An angle-dependent inverse-square term in two dimensions

(a) In polar coordinates in two dimensions, let K = −∇² + 16r² + V(θ)/r² with V = 1 − (1/2) cos θ − (1/20) cos 2θ (ħ²/2m = 1). Decide whether K is bounded below among states odd in θ, and if so enclose its lowest energy E₀ there.
(b) As in (a), with V = 1 − (1/2) cos θ − (1/10) cos 2θ.
(c) As in (a), with V = 1 − (1/2) cos θ − 2 cos 2θ.

Bounds are rounded outwards (lower ones down, upper ones up). Gaps and percentages come from the rounded numbers as printed.

(a) Let Λ be the lowest level among states odd in θ of the angular operator H = −d²/dθ² + V. The radial problem has Λ/r², so by Hardy's inequality K is bounded below in this sector if Λ > 0, and not if Λ < 0. Writing ψ = f(θ) sin θ turns H into −Δ + V on f, where Δf = f″ + 2f′ cot θ, with weight sin²θ, and V gains the constant 1. With c = cos θ ∈ [−1, 1] and the constant 1 included, V = −c²/10 − c/2 + 41/20.

For real W(θ), integrating ‖f′ + Wf‖² by parts gives H = A†A + U, with A = d/dθ + W and U = V + div W − W², where div W = W′ + 2W cot θ. As A†A ≥ 0, Λ ≥ inf U, and a number lies under U if the difference can be written with no negative term. With W = a sin θ, U = (a² − 1/10)c² + (3a − 1/2)c + 41/20 − a², and inf U is largest near a = 0.167. For W = (1/6) sin θ,
  div W = c/2 and W² = 1/36 − c²/36
  U = 91/45 − 13c²/180
  U − 39/20 = 13/180 − 13c²/180 = (13/180)(1 − c²) ≥ 0
so Λ ≥ 39/20 = 1.95.

Take f = 1 + c/6, so that f′ = −(1/6) sin θ. Averaging over the normalized measure, ⟨cⁿ⁺²⟩/⟨cⁿ⟩ = (n + 1)/(n + 4) and odd moments vanish, so ⟨c²⟩ = 1/4 and ⟨c⁴⟩ = 1/8. Then
  norm = ⟨c²/36 + c/3 + 1⟩ = 1/144 + 1 = 145/144
  kinetic = ⟨−c²/36 + 1/36⟩ = −1/144 + 1/36 = 1/48
  potential = ⟨−c⁴/360 − 17c³/360 − 151c²/720 + 11c/60 + 41/20⟩ = −1/2880 − 151/2880 + 41/20 = 719/360
and Λ ≤ (1/48 + 719/360)/(145/144) = 1453/725 < 2.00414.

So K is bounded below in this sector. Its Friedrichs extension has E₀ = 8(1 + √Λ), which increases with Λ: E₀ ≥ 8(1 + √(39/20)) = 8 + 4√195/5 > 19.17139 and E₀ ≤ 8(1 + √(1453/725)) = 8 + 8√42137/145 < 19.32541.

So 19.17139 ≤ E₀ ≤ 19.32541, a gap of 0.80% of E₀ itself. Numerically (uncertified) E₀ ≈ 19.324664. On the same scale the lower bound misses it by 0.79%, and the upper by 0.0039%.

(b) With c = cos θ ∈ [−1, 1] and the constant 1 included, V = −c²/5 − c/2 + 21/10.

With W = (bc + a) sin θ, U = b²c⁴ + 2abc³ + (a² − b² + 4b − 1/5)c² + (−2ab + 3a − 1/2)c − a² − b + 21/10, and inf U is largest near a = 0.169 and b = 0.0443. For W = (9c/200 + 17/100) sin θ,
  div W = 9c²/50 + 51c/100 − 9/200 and W² = −81c⁴/40000 − 153c³/10000 − 43c²/1600 + 153c/10000 + 289/10000
  U = 81c⁴/40000 + 153c³/10000 + 11c²/1600 − 53c/10000 + 20261/10000
  U − 81/40 = (c + 1)[(64/6875)(c − 11/32)² + c²(81c/40000 + 349/88000)] ≥ 0
so Λ ≥ 81/40 = 2.025.

Take f = 1 + c/6 + c²/24, so that f′ = (−c/12 − 1/6) sin θ. Averaging over the normalized measure, ⟨cⁿ⁺²⟩/⟨cⁿ⟩ = (n + 1)/(n + 4) and odd moments vanish, so ⟨c²⟩ = 1/4, ⟨c⁴⟩ = 1/8 and ⟨c⁶⟩ = 5/64. Then
  norm = ⟨c⁴/576 + c³/72 + c²/9 + c/3 + 1⟩ = 1/4608 + 1/36 + 1 = 1579/1536
  kinetic = ⟨−c⁴/144 − c³/36 − c²/48 + c/36 + 1/36⟩ = −1/1152 − 1/192 + 1/36 = 25/1152
  potential = ⟨−c⁶/2880 − 7c⁵/1920 − 49c⁴/1920 − 67c³/720 − 2c²/15 + c/5 + 21/10⟩ = −1/36864 − 49/15360 − 1/30 + 21/10 = 76067/36864
and Λ ≤ (25/1152 + 76067/36864)/(1579/1536) = 76867/37896 < 2.02837.

So K is bounded below in this sector. Its Friedrichs extension has E₀ = 8(1 + √Λ), which increases with Λ: E₀ ≥ 8(1 + √(81/40)) = 8 + 18√10/5 > 19.38419 and E₀ ≤ 8(1 + √(76867/37896)) < 19.39367.

So 19.38419 ≤ E₀ ≤ 19.39367, a gap of 0.049% of E₀ itself. Numerically (uncertified) E₀ ≈ 19.393558. On the same scale the lower bound misses it by 0.048%, and the upper by 0.00058%.

(c) With c = cos θ ∈ [−1, 1] and the constant 1 included, V = −4c² − c/2 + 4.

With W = (bc + a) sin θ, U = b²c⁴ + 2abc³ + (a² − b² + 4b − 4)c² + (−2ab + 3a − 1/2)c − a² − b + 4, and inf U is largest near a = 0.262 and b = 1.02. For W = (c + 1/4) sin θ,
  div W = 4c² + 3c/4 − 1 and W² = −c⁴ − c³/2 + 15c²/16 + c/2 + 1/16
  U = c⁴ + c³/2 − 15c²/16 − c/4 + 47/16
  U − 43/16 = c⁴ + c³/2 − 15c²/16 − c/4 + 1/4 = (c² + c/4 − 1/2)² ≥ 0
so Λ ≥ 43/16 > 2.687.

Take f = 1 + c/3 + 2c²/3, so that f′ = (−4c/3 − 1/3) sin θ. Averaging over the normalized measure, ⟨cⁿ⁺²⟩/⟨cⁿ⟩ = (n + 1)/(n + 4) and odd moments vanish, so ⟨c²⟩ = 1/4, ⟨c⁴⟩ = 1/8 and ⟨c⁶⟩ = 5/64. Then
  norm = ⟨4c⁴/9 + 4c³/9 + 13c²/9 + 2c/3 + 1⟩ = 1/18 + 13/36 + 1 = 17/12
  kinetic = ⟨−16c⁴/9 − 8c³/9 + 5c²/3 + 8c/9 + 1/9⟩ = −2/9 + 5/12 + 1/9 = 11/36
  potential = ⟨−16c⁶/9 − 2c⁵ − 38c⁴/9 − 29c³/18 + 13c²/9 + 13c/6 + 4⟩ = −5/36 − 19/36 + 13/36 + 4 = 133/36
and Λ ≤ (11/36 + 133/36)/(17/12) = 48/17 < 2.824.

So K is bounded below in this sector. Its Friedrichs extension has E₀ = 8(1 + √Λ), which increases with Λ: E₀ ≥ 8(1 + √(43/16)) = 8 + 2√43 > 21.114 and E₀ ≤ 8(1 + √(48/17)) = 8 + 32√51/17 < 21.443.

So 21.114 ≤ E₀ ≤ 21.443, a gap of 1.5% of E₀ itself. Numerically (uncertified) E₀ ≈ 21.4351. On the same scale the lower bound misses it by 1.5%, and the upper by 0.037%.